Randomly cut springs in a harmonic ladder with unequal legs: the zero-point energy

Atoms of mass 1 (A) and 2 (B) on the infinite ladder with unequal legs (one leg of A sites and one of B sites) have one displacement x each. An A site (1/2 of all) has 2 AA bonds and 1 rung bond, and a B site has 2 BB bonds and 1 rung bond. A bond costs ½K(x_i − x_j)², with K = 4 (AA), 1 (BB) and 1 (rung), and each site has a tether 8x². Independently, with probability 1/2, each BB bond is removed.
Bound the quantum ground-state energy per atom, e, with ħ = 1.

Bounds and ranges, including those in percent, are rounded outwards (lower ends down, upper ends up). Gaps and other percentages come from the printed bounds.

Let ξ = 1 or 0 be the factor on a BB bond's stiffness, so that ξ_k = ⟨ξᵏ⟩ = 1/2 for every k ≥ 1. With D the force-constant matrix in mass-weighted coordinates, e = ½ tr √D per atom. This is 2.011286 to 2.011287 if every ξ = 1, and 1.970104 to 1.970105 if every ξ = 0. It is jointly concave in the ξ's and, as a trace norm, jointly convex in their square roots. By Jensen's inequality, the uniform crystal with ξ = 1/2 gives e ≤ 1.9912, and that with ξ = 1/4 = ⟨√ξ⟩² gives e ≥ 1.9807. Raising one ξ lowers D^(−1/2), and with it the slope of e in any other, so e is also concave in the probability. Two pure domains thus give e ≥ 1/2 × 2.011286 + 1/2 × 1.970104 ≥ 1.9906.

At most μ₀ = 1 mode per atom can have ω > 0. The moments μ_k = tr Dᵏ per atom are sums over closed walks on the springs. Staying on one has the weight K(1/m_i + 1/m_j), and stepping to another at the same atom ±K/m (a tether is a spring with one end fixed). Using one BB bond j times brings a factor ξ_j:
μ₁ = 67/4 + ½ξ₁ = 17
μ₂ = 2921/8 + (17/2)ξ₁ + ½ξ₂ + ¼ξ₁² = 5915/16
μ₃ = 149515/16 + (873/8)ξ₁ + (51/4)ξ₂ + (51/8)ξ₁² + ½ξ₃ + ¾ξ₁ξ₂ = 301045/32
μ₄ = 8308241/32 + (5097/4)ξ₁ + (871/4)ξ₂ + (871/8)ξ₁² + 17ξ₃ + (51/2)ξ₁ξ₂ + ½ξ₄ + ξ₁ξ₃ + (9/16)ξ₂² + (1/8)ξ₁²ξ₂ = 8333481/32

Now 2e sums ω over the modes, and μ_k sums ω²ᵏ. By Hölder's inequality, e ≤ ½√(μ₀μ₁) ≤ 2.0616 and e ≥ ½√(μ₁³/μ₂) ≥ 1.8227. Polynomials that are nonnegative for ω ≥ 0 and have no odd power beyond ω, summed over the modes, do better:
(ω − 3)²(ω − 5)²(ω² + 16ω + 79) = ω⁶ − 83ω⁴ + 3811ω² − 15360ω + 17775 ≥ 0, so 30720e ≤ 17775μ₀ + 3811μ₁ − 83μ₂ + μ₃, or e ≤ 1.9950.
ω(ω − 4)²(ω − 5)²(101ω³ + 1818ω² + 11821ω + 29160) = 101ω⁸ − 8682ω⁶ + 291381ω⁴ − 5769200ω² + 11664000ω ≥ 0, so 23328000e ≥ 5769200μ₁ − 291381μ₂ + 8682μ₃ − 101μ₄, or e ≥ 1.9603.

Such polynomials with n double roots need the moments up to μ_2n, and the best roots are Gauss nodes. The moments are exact, from an expansion in the fluctuations of ξ with the listed number of terms.
n | μ_2n/μ_(2n−1) | terms | e ≥ | e ≤ | gap/upper bound | seconds from n − 1 to n
2 | 27.7 | 43 | 1.9743 | 1.9931 | 0.94% | 0.003
3 | 29.8 | 123 | 1.98997 | 1.99091 | 0.047% | 0.003
4 | 30.7 | 312 | 1.990764 | 1.990836 | 0.0036% | 0.005
5 | 31.2 | 736 | 1.990819 | 1.990831 | 0.00060% | 0.006
6 | 31.5 | 1656 | 1.990829 | 1.990830 | 0.000050% | 0.01
In all, 1.990829 ≤ e ≤ 1.990830.

The random mixture lies 0.006% to 0.007% above two pure domains. At other probabilities, with n = 15:
probability | μ₁ | μ₂ | e ≥ | e ≤ | excess over domains
0.1 | 17.2 | 373.4275 | 2.007216 | 2.007217 | 0.002% to 0.003%
0.25 | 17.125 | 372.02 | 2.001091 | 2.001092 | 0.004% to 0.006%
0.75 | 16.875 | 367.39 | 1.980500 | 1.980501 | 0.005% to 0.006%
0.9 | 16.8 | 366.0275 | 1.974271 | 1.974272 | 0.002% to 0.003%